The saturation field of a spin-(3/2, ½) Heisenberg strip with two sites, one triangle and two pentagons per cell

Each cell n ∈ ℤ has spins aₙ and bₙ of lengths 3/2 and ½ (ħ = 1), and

H = H₀ − h Sᶻ_total, with H₀ = Σₙ [aₙ·bₙ + aₙ·bₙ₊₁ + aₙ·aₙ₊₂ + bₙ·aₙ₊₂].

Bracket h_sat, the least h at which the polarized state is a ground state.

Upper bounds are rounded up.

The polarized state has ⟨H₀⟩ = 3 × 3/4 + 9/4 = 4.5 per cell. A magnon (one spin lowered by a step) of momentum k costs an eigenvalue of h + T, where the Hermitian matrix T has

T_aa = −4.5 + 3 cos 2k, T_bb = −4.5, T_ab = 0.5√3 (1 + e^(ik) + e^(−2ik)).

With u = cos k, det(h + T) = h² + 6u²h − 12h − 6u³ − 30u² + 3u + 33. This is h(h − 6) at k = 0 and h² − 6h + 6 at k = π. Over all k, the largest root in h occurs at k ≈ 0.527π. Below it a magnon lowers the energy, so h_sat ≥ h₁ ≈ 7.76954.

For each spin let ν = s − Sᶻ and β = S⁺/√(2s). Then, summing the quadratic form over sites, H = const + β†(h + T)β + V, with

V = Σₙ [ν(aₙ)ν(bₙ) + ν(aₙ)ν(bₙ₊₁) + ν(aₙ)ν(aₙ₊₂) + ν(bₙ)ν(aₙ₊₂) + (h − 4.5) ν(aₙ)(ν(aₙ) − 1)/3].

Every part is nonnegative at h₁, so h_sat = h₁ exactly.

For comparison, H is the sum of the translates of

K = (1/2) (a₁·b₁ + a₂·b₂) + a₁·b₂ + a₁·a₃ + b₁·a₃ − h[(1/3) (aᶻ₁ + aᶻ₂ + aᶻ₃) + (1/2) (bᶻ₁ + bᶻ₂)],

whose polarized state lies below all its states with 1, 2, 3 and 4 magnons beyond h ≈ 11.3183, 9.831, 8.348 and 6.784 respectively (no larger number needs more than the highest of these), so h_sat ≤ 11.319. Adding to K the best terms that cancel between translates gives 7.76955.

With coupling g on bₙ·aₙ₊₂, the cluster a₁…b₃ confirms each h₁ as h_sat to 0.00001:

g | h₁ | reached at
−1 | 7.1998 | k ≈ 0.475π
0.25 | 7.4154 | k ≈ 0.497π
0.5 | 7.5017 | k ≈ 0.506π
1.5 | 8.2214 | k ≈ 0.554π
2 | 8.8678 | k ≈ 0.578π
3 | 10.5147 | k ≈ 0.608π